Delsarte–Yudin bounds for 44 particles on the sphere S³ with the attractive–repulsive power law r⁶ − 10r²

N = 44 classical particles lie on the unit sphere in ℝ⁴, and r is the chord between two. The energy E sums r⁶ − 10r² over all 946 pairs, and E₀ is its minimum. Particles may coincide.

Bounds are rounded outwards (lower ones down, upper ones up). Gaps and the slack on the trial come from the printed bounds.

Write r⁶ − 10r² as f(t), with t = x·y = 1 − r²/2. The zonal polynomials of S³ are P₁ = t, P₂ = (4t² − 1)/3, P₃ = 2t³ − t, P₄ = (16t⁴ − 12t² + 1)/5, P₅ = (16t⁵ − 16t³ + 3t)/3, … By the addition theorem, each structure factor S_k = 1 + (1/22) Σ_pairs P_k(t) is a sum of squares. For h = Σ c_k P_k,
E = 968 c₀ − 22 h(1) + Σ_pairs (f − h) + 22 Σ_(k≥1) c_k S_k,
so E₀ ≥ 968 c₀ − 22 h(1) if h ≤ f and c₁, c₂, … ≥ 0. Numerically f = −6.00 − 8.00 P₁ + 18.0 P₂ − 4.00 P₃. The negative P₁ term rules out h = f.

Linear programs find h, and interval arithmetic proves h ≤ f. The dual optimum (uncertified) gives a particle w partners at each contact point t, and its first negative S_k shows the least degree worth trying next.
degree | t (w) with w ≥ 0.01 | f(t) | lower bound | next S_k ≤ −0.002 (k ≤ 20) | seconds
1 | 0.087 (43) | −12.172 | −11515 | S₂ = −13 | 0.03
2 | 0.225 (34.8), 1 (8.2) | −11.776, 0 | −9006 | – | 0.04

The best of 300 descents puts the particles on 4 sites, to within r = 0.02: 4 sites holding 11. Pairs of sites lie at t = 0.087 (×6). Its S_k start 14, 0.33, 8.2, 17, 14, 7.1. Its verified energy gives −9006 ≤ E₀ ≤ −8836. Random positions average −5676, so the correlation energy (the amount that the upper bound saves) is 3160. Relative to the correlation energy, the gap is 85% at degree 1 and 5.4% at 2.

A short certificate is exactly
h = −9.304 + 9.3 P₂,
with h ≤ f proved on 11 subintervals. It has h(1) = −0.004 against f(1) = 0, so E₀ ≥ −9007. Its slack on the trial is 171. From unrounded values, S₂ supplies 40.3% of that. The table shares out the rest, assigning the trial's pairs to the nearest local minimum of f − h.
t | P₂ | f | h | pairs | share of slack
0.225 | −0.266 | −11.776 | −11.776 | 726 | 59.2%
1 | 1 | 0 | −0.004 | 220 | 0.5%

The same h gives E₀ ≥ −4.652N² + 0.002N for every N.
N | lower | trial's sites × occupancy | upper
42 | −8207 | 2×11 + 2×10 | −8045
43 | −8602 | 3×11 + 1×10 | −8434
44 | −9007 | 4×11 | −8836
45 | −9421 | 1×12 + 3×11 | −9238
46 | −9844 | 2×12 + 2×11 | −9652

Must particles come close? If all pairs have r ≥ r₀, h ≤ f is only needed there, and degree 20 gives E ≥ −8956 for r₀ = 0.2, E ≥ −8882 for r₀ = 0.3 and E ≥ −8751 for r₀ = 0.4. The last exceeds the upper bound, so every ground state has a pair with r < 0.4.